Ground-state phase diagram of the Ising model on the simple cubic lattice

The infinite simple cubic lattice consists of the integer points (x, y, z), with metric R² = x² + y² + z². Each site has a spin σ = ±1, and H = Σ J σᵢσⱼ, counting each pair once, with couplings labelled by symmetry class.

class | R² | example | pairs per site
1 | 1 | (0,0,0) to (1,0,0) | 3
3 | 3 | (0,0,0) to (1,1,1) | 4
6 | 6 | (0,0,0) to (2,1,1) | 12

Bound the ground-state energy per site, E₀, for all real J₁, J₃ and J₆.

With spatial averages C = ⟨σᵢσⱼ⟩, the energy per site is E = 3J₁C₁ + 4J₃C₃ + 12J₆C₆. An inequality that holds in every state of a small cluster can be averaged over all the cluster's symmetry images. That makes it a linear constraint on these moments in any configuration, periodic or not. Below, a, b, c, … are the values on a cluster's sites, in order, and brackets give the classes of their pairs.

On the triangle a (0,0,0), b (1,0,0), c (2,1,1) [ab in class 1; bc in 3; ac in 6], ⟨(a−b+c)²⟩ = 3 − 2C₁ − 2C₃ + 2C₆ ≥ 1, as the sum is odd, so L₁ = 1 − C₁ − C₃ + C₆ ≥ 0.
On the sites of L₁, (b+c−a)² ≥ 1 gives L₂ = 1 − C₁ + C₃ − C₆ ≥ 0.
On the equilateral triangle a (1,2,0), b (0,0,1), c (2,1,2) [all pairs in class 6], (a+b+c)² ≥ 1 gives L₃ = 1 + 3C₆ ≥ 0.
On the sites of L₁, (a+b−c)² ≥ 1 gives L₄ = 1 + C₁ − C₃ − C₆ ≥ 0.
On the sites of L₁, (a+b+c)² ≥ 1 gives L₅ = 1 + C₁ + C₃ + C₆ ≥ 0.
On the tetrahedron a (1,1,0), b (0,0,1), c (0,0,0), d (1,0,0) [bc, cd, da in 1; ab in 3], one of a ≠ b, b = c, c = d, d = a must fail. Their failure rates obey (1 + C₃)/2 + 3(1 − C₁)/2 ≥ 1, or L₆ = 2 − 3C₁ + C₃ ≥ 0.
On the sites of L₆, one of a = b, b ≠ c, c ≠ d, d ≠ a must fail. Their failure rates obey (1 − C₃)/2 + 3(1 + C₁)/2 ≥ 1, or L₇ = 2 + 3C₁ − C₃ ≥ 0.

These enclose a polytope with 6 vertices. As E is linear, its least value at a vertex bounds E₀ from below.

vertex | k with Lₖ = 0 | C₁ | C₃ | C₆ | E
I | 1, 2, 4, 6 | 1 | 1 | 1 | 3J₁ + 4J₃ + 12J₆
II | 2, 3, 5, 6 | 1/3 | −1 | −1/3 | J₁ − 4J₃ − 4J₆
III | 1, 3, 4, 7 | −1/3 | 1 | −1/3 | 4J₃ − J₁ − 4J₆
IV | 2, 4, 5, 7 | −1 | −1 | 1 | 12J₆ − 3J₁ − 4J₃
V | 1, 3, 6 | 2/3 | 0 | −1/3 | 2J₁ − 4J₆
VI | 3, 5, 7 | −2/3 | 0 | −1/3 | −2J₁ − 4J₆

Periodic structures realize these:
I: σ = +1 everywhere.
II: σ = −1 only where z ≡ 0 mod 2 (2-site cell).
III: σ = −1 only where y + z ≡ 0 mod 2 (2-site cell).
IV: σ = −1 only where x + y + z ≡ 0 mod 2 (2-site cell, rock-salt order).
V: σ = −1 only where z ≡ 0, 1 mod 4 (4-site cell).
VI: σ = −1 only where 2x + 2y + z ≡ 0, 1 mod 4 (4-site cell).

As all 6 are realized, the bound is always exact. A realized vertex is a ground state wherever no adjacent vertex (in brackets) is lower:
I: J₁ + 4J₃ + 8J₆ ≤ 0 (II), J₁ + 4J₆ ≤ 0 (III), 3J₁ + 4J₃ ≤ 0 (IV), J₁ + 4J₃ + 16J₆ ≤ 0 (V).
II: J₁ + 4J₃ + 8J₆ ≥ 0 (I), 4J₆ ≥ J₁ (IV), J₁ + 4J₃ ≥ 0 (V), 4J₃ ≥ 3J₁ (VI).
III: J₁ + 4J₆ ≥ 0 (I), 8J₆ ≥ J₁ + 4J₃ (IV), 3J₁ ≥ 4J₃ (V), J₁ + 4J₃ ≤ 0 (VI).
IV: 3J₁ + 4J₃ ≥ 0 (I), J₁ ≥ 4J₆ (II), J₁ + 4J₃ ≥ 8J₆ (III), J₁ + 4J₃ ≥ 16J₆ (VI).
V: J₁ + 4J₃ + 16J₆ ≥ 0 (I), J₁ + 4J₃ ≤ 0 (II), 4J₃ ≥ 3J₁ (III).
VI: 3J₁ ≥ 4J₃ (II), J₁ + 4J₃ ≥ 0 (III), 16J₆ ≥ J₁ + 4J₃ (IV).

The last table starts from the box in which each moment has its own range, and admits the Lₖ by cluster size. It counts the region's vertices and those that a structure realizes. The searches whose results were kept took 1 s.

inequalities | vertices | realized | relative volume
none | 8 | 2 | 4.50
up to 3 sites | 6 | 4 | 1.11
up to 4 sites | 6 | 6 | 1.00